Barta bounds for the 6fδ level of NB¹¹⁺ at R = 1

An electron in ℝ³ has H = −½Δ − 7/r_A − 5/r_B in atomic units, with A and B fixed 1 apart. With ξ = r_A+r_B and η = r_B−r_A, 6fδ is ρ²e^(2iφ)f(ξ)g(η), in cylindrical ρ and φ, where f has 2 nodes and g has one node. We enclose its energy E without any integral.

Bounds are rounded outwards (lower ones down, upper ones up). Gaps come from the printed bounds.

For E = −2p², 2r_Ar_B(H−E) acts on fg as the sum of
X = −(ξ²−1)∂² − 6ξ∂ + p²(ξ²−1) − 12ξ and Y = −(1−η²)∂² + 6η∂ + p²(1−η²) − 2η.
X's third eigenvalue α and Y's second β grow with p and cancel at 6fδ, so α + β ≥ 0 at some p proves E ≥ −2p². Barta's inequality, applied between the nodes, keeps them within the ranges of Xf/f and Yg/g for trial functions with the right numbers of nodes. These ratios have poles unless Xf and Yg vanish at the nodes.

From below, take p = 0.995, t = (ξ−1)/(ξ+1) in [0,1), and f = (ξ+1)^(3.031) e^(−0.995ξ)h(t). Then Xf/f has the term (1.99×6.031 − 12)ξ ≥ 0.00169, and the rest is −15.1247 − 15.2490t − [t(1−t)²h″ + (3 + 0.082t − 7.062t²)h′]/h. Put h = (t−0.5223)(t−0.7205)exp(∫v dt) with v ≈ 0.4046 − 0.0810t, which makes Xf vanish at 0.5223 and 0.7205. That makes the rest
−6.4309 − 0.7171t + 1.0299t² − 0.4684t³ + 0.0787t⁴ − 0.0066t⁵,
whose turning and end values are −6.4309 at t = 0, −6.5858 at 0.50 and −6.5144 at 1. Adding the ξ term's 0.00169, α ≥ −6.585.
Put g = (η−0.086)exp(∫v dη) with v = ℓ + (η−0.086)(0.105), where ℓ ≈ 0.2599 has the least degree that makes Yg vanish at 0.086. Then Yg/g = 0.9900 − 2η − 0.9900η² − (1−η²)(0.1679 + 0.0527η + 0.0110η²) + 6η(0.2509 + 0.105η) − (−5.8347 − 0.5198η − 0.21η²), the last bracket coming from differentiating the factor (η−0.086). That is
6.6568 − 0.0275η + 0.0069η² + 0.0527η³ + 0.0110η⁴,
whose turning and end values are 6.6495 at η = −1, 6.6664 at −0.50, 6.6504 at 0.36 and 6.6999 at 1. So β ≥ 6.649, α + β ≥ 0.064, and E ≥ −2(0.995)² ≥ −1.9801. Here and below, coefficients are shown rounded, but each step and value uses the exact ones.

From above, take p = 0.99, and f = (ξ+1)^(3.06) e^(−0.99ξ)h(t). Then Xf/f has the term (1.98×6.06 − 12)ξ ≤ −0.0012, and the rest is −15.2388 − 15.4836t − [t(1−t)²h″ + (3 + 0.16t − 7.12t²)h′]/h. Put h = (t−0.5264)(t−0.7228)exp(∫v dt) with v ≈ 0.4889 − 0.1964t, which makes Xf vanish at 0.5264 and 0.7228. That makes the rest
−6.8560 + 0.0327t + 0.7540t² − 1.0779t³ + 0.2691t⁴ − 0.0386t⁵,
whose turning and end values are −6.8560 at t = 0, −6.7657 at 0.59 and −6.9166 at 1. Adding the ξ term's −0.0012, α ≤ −6.766.
Put g = (η−0.086)exp(∫v dη) with v = ℓ + (η−0.086)(0.1), where ℓ ≈ 0.2599 has the least degree that makes Yg vanish at 0.086. Then Yg/g = 0.9801 − 2η − 0.9801η² − (1−η²)(0.1632 + 0.0503η + 0.01η²) + 6η(0.2513 + 0.1η) − (−5.8447 − 0.5198η − 0.2η²)
= 6.6616 − 0.0225η − 0.0269η² + 0.0503η³ + 0.01η⁴,
whose turning and end values are 6.6169 at η = −1, 6.6648 at −0.25, 6.6504 at 0.55 and 6.6725 at 1. So β ≤ 6.673, α + β ≤ −0.093, and E ≤ −2(0.99)² ≤ −1.960.

At p = 0.995, α's floor −6.585 becomes −8.25 with the node 0.5223 at 0.5123, −14.27 with the node 0.5223 at 0.5323, −22.85 with the node 0.7205 at 0.7105 and −10.49 with the node 0.7205 at 0.7305. At p = 0.995, β's floor 6.649 becomes 5.48 with the node 0.086 at 0.036, 5.50 with the node 0.086 at 0.136 and 5.96 without the coefficient 0.105. Without (ξ+1)^(3.031), Xf/f would fall like −6.03ξ and give no bound.

Tuning p, the nodes and the polynomials in the two exponents, of the listed degrees in t and η, gives these bounds on E. It starts from a fit to the finite-difference results below. The slack is how far the floors lie under α and β at the true p.
degrees | lower | upper | gap/(−E) | slack under α, β | time
2, 1 | −2.024 | −1.947 | 3.9% | 0.008, 0.6 | 0.1 s
2, 2 | −1.9733 | −1.9698 | 0.18% | 0.008, 0.01 | 80 ms
3, 3 | −1.97175 | −1.97145 | 0.015% | 0.0003, 0.0003 | 0.1 s
3, 4 | −1.97173 | −1.97156 | 0.0086% | 0.0003, 5×10⁻⁵ | 0.1 s
4, 5 | −1.9716985 | −1.9716909 | 0.00039% | 5×10⁻⁵, 1×10⁻⁶ | 0.1 s
5, 7 | −1.97169482 | −1.97169408 | 3.8×10⁻⁵% | 2×10⁻⁶, <10⁻⁶ | 0.1 s

Finite differences, uncertified, give E ≈ −1.97169 and α = −β ≈ −6.659, with f vanishing at t ≈ 0.524 and 0.721 and g vanishing at η ≈ 0.086.